Weighted clusters for the spin-1 bilinear-biquadratic model on the face-centred cubic lattice, J = −1, b = 2

Spins 1 sit on the infinite face-centred cubic lattice. Its 3D cell has one site (A), and A(1,0,0) is A shifted by (1,0,0) cells. Each cell's six bonds are equivalent, with J = −1: A–A(1,0,0), A–A(0,1,0), A–A(0,0,1), A–A(1,−1,0), A–A(1,0,1), A–A(0,1,1).
H = Σ J [Sᵢ·Sⱼ + b (Sᵢ·Sⱼ)²] counts each bond once, with b = 2 and ħ = 1. Bound the ground-state energy per site, e.

Bounds are rounded outwards (lower ones down, upper ones up), and a tiny safety margin can shift even round values. Gaps and percentages come from the printed numbers.

Let c be the mean of ⟨S·S⟩ over the bonds and q that of ⟨(S·S)²⟩ over the bonds. Then e = −6c − 12q. One bond has S·S = −2, −1, 1 at total spin 0, 1, 2, with levels −6, −1, −3. Term by term, e ≥ −6 × 6 = −36.0000.

Any state bounds e from above. These repeat a unit along the given cell vectors, perhaps with commuting or disjoint gates on top, so that interval arithmetic can evaluate them on the infinite lattice.
optimized unit | repeated by | e ≤
one unentangled spin | (1,0,0) (0,1,0) (0,0,1) | −24 + 10⁻⁶
one 10-site cluster | (2,−1,1) (1,−1,−2) (0,2,0) | −24.1275
one 10-site cluster joined by three 3-site gates | (2,−1,−1) (1,0,2) (0,2,0) | −24.1913

For Anderson's cluster bound, spread one cell's total couplings, −6 for c and −12 for q, over the matching terms in a cluster, to make an operator W. Averaged over its symmetry copies, ⟨W⟩ = e in the ground state, so e ≥ λ for its lowest eigenvalue λ. The weights can be tuned, and other terms added with weights that cancel over equivalent places, since neither changes that average. These are six of 37 clusters tried with tuned weights, each the best trade-off of bound and simplicity in its size range, except III, picked as a weaker contrast:
I, a triangle: A, A(1,0,0), A(0,0,−1)
II, a triangle with two of its 22 neighbours: A, A(1,0,0), A(0,0,−1), A(0,1,0), A(0,−1,−1)
III, a square with two of its 26 neighbours: A, A(1,0,0), A(1,1,1), A(0,1,1), A(0,1,0), A(1,0,1)
IV, a triangle with one of its 22 neighbours and three further sites: A, A(1,0,0), A(0,0,−1), A(0,1,0), A(0,2,0), A(−1,2,0), A(0,2,1)
V, A with seven of its twelve neighbours: A, A(−1,0,0), A(0,1,1), A(0,−1,−1), A(0,−1,0), A(0,0,1), A(−1,1,0), A(−1,0,−1)
VI, a tetrahedron with six of its 24 neighbours: A, A(1,0,0), A(0,1,0), A(0,0,−1), A(1,1,0), A(1,−1,0), A(1,0,1), A(1,0,−1), A(1,1,1), A(1,−1,−1)

The table has certified lower bounds on e, with the number of free weights in brackets. The gap is from a row's best bound to the best trial state's energy, relative to 8.1913, that state's depth below the infinite-temperature energy −16.
cluster | sites | bonds | equal weights | tuned weights | added pair terms | added four-site terms | gap | seconds
I | 3 | 3 | −28.0001 | none free | none free | not run | 46% | <0.1
II | 5 | 8 | −26.6351 | −26.4596 (8) | none free | −26.4596 (9) | 28% | 0.3
III | 6 | 12 | −26.6008 | none free | none free | none free | 29% | 0.2
IV | 7 | 12 | −26.3827 | −25.8092 (2) | none free | none free | 20% | 0.5
V | 8 | 17 | −26.0602 | −25.7143 (10) | −25.7143 (14) | −25.7143 (36) | 19% | 2
VI | 10 | 24 | −25.7040 | −25.3334 (10) | −25.3334 (12) | not run | 14% | 26
On VI, tuned weights close 24% of the gap from −25.7040 and added pair terms none. The 5 sites of II beat the 6 of III by 0.1412.

Number the sites of VI from 1 to 10. Each row's terms share its weight evenly.
for | terms | equal weight | mean in a ground state of that W | tuned weight
c | 1–2, 2–3, 2–4 | −0.75 | −0.212 | −1
c | 1–3, 1–4, 3–4 | −0.75 | −0.331 | −0.2
c | 1–6, 1–7, 3–5, 3–9, 4–8, 4–10 | −1.5 | −0.384 | −2.4
c | 2–5, 2–6, 2–7, 2–8, 2–9, 2–10 | −1.5 | −0.227 | −0.6
c | 5–8, 6–10, 7–9 | −0.75 | −0.460 | −1.2
c | 5–9, 6–7, 8–10 | −0.75 | −0.468 | −0.6
q | 1–2, 2–3, 2–4 | −1.5 | 2.197 | −3
q | 1–3, 1–4, 3–4 | −1.5 | 2.294 | −0.2
q | 1–6, 1–7, 3–5, 3–9, 4–8, 4–10 | −3 | 2.362 | −2.4
q | 2–5, 2–6, 2–7, 2–8, 2–9, 2–10 | −3 | 2.204 | −4.6
q | 5–8, 6–10, 7–9 | −1.5 | 2.416 | −1.2
q | 5–9, 6–7, 8–10 | −1.5 | 2.444 | −0.6
Equal weights let q be 2.197 on 1–2 but 2.444 on the equivalent 5–9. Tuning gives these two terms the weights −1.0 and −0.20, and both means become 2.222 in a mixture of the tuned W's lowest states. For total Sᶻ = 0, 1, 2, 3, 4, W's lowest levels are −25.3333, −25.2566, −25.2566, −25.0713, −25.0713, and no other sector goes below the least of them. With these rounded weights, interval Cholesky factorization proves W ≥ −25.3334, so e ≥ −25.3334.

So −25.3334 ≤ e ≤ −24.1913, which is 0.1913 to 1.3334 below the unentangled state's −24.
uncertified mean | optimum of cluster VI | best trial state | difference × coefficient in e
c | −0.2222 | −0.0588 | −0.9804
q | 2.2222 | 2.0454 | 2.1216
The last column adds up to 1.1412, which differs from cluster VI's gap of 1.1421 owing to rounding.

Retuning cluster V, without added terms, at other values of b gives these bounds, beside its uncertified means:
b | e ≥ | c | q
0.5 | −9.0001 | 1.00 | 1.00
1 | −12.0001 | 0.21 | 1.79
1.5 | −18.8572 | −0.29 | 2.29
2.5 | −32.5715 | −0.29 | 2.29
3 | −39.4286 | −0.29 | 2.29
4 | −53.1429 | −0.29 | 2.29
Used as a trial state at another b, the original ground state has energy e + (−6q)(b − 2), which can't be below that row's bound. Since e ≤ −24.1913, b = 4 gives q ≤ (−53.1429 + 24.1913)/(−12) ≤ 2.413 and b = 1 gives q ≥ (−12.0001 + 24.1913)/6 ≥ 2.031.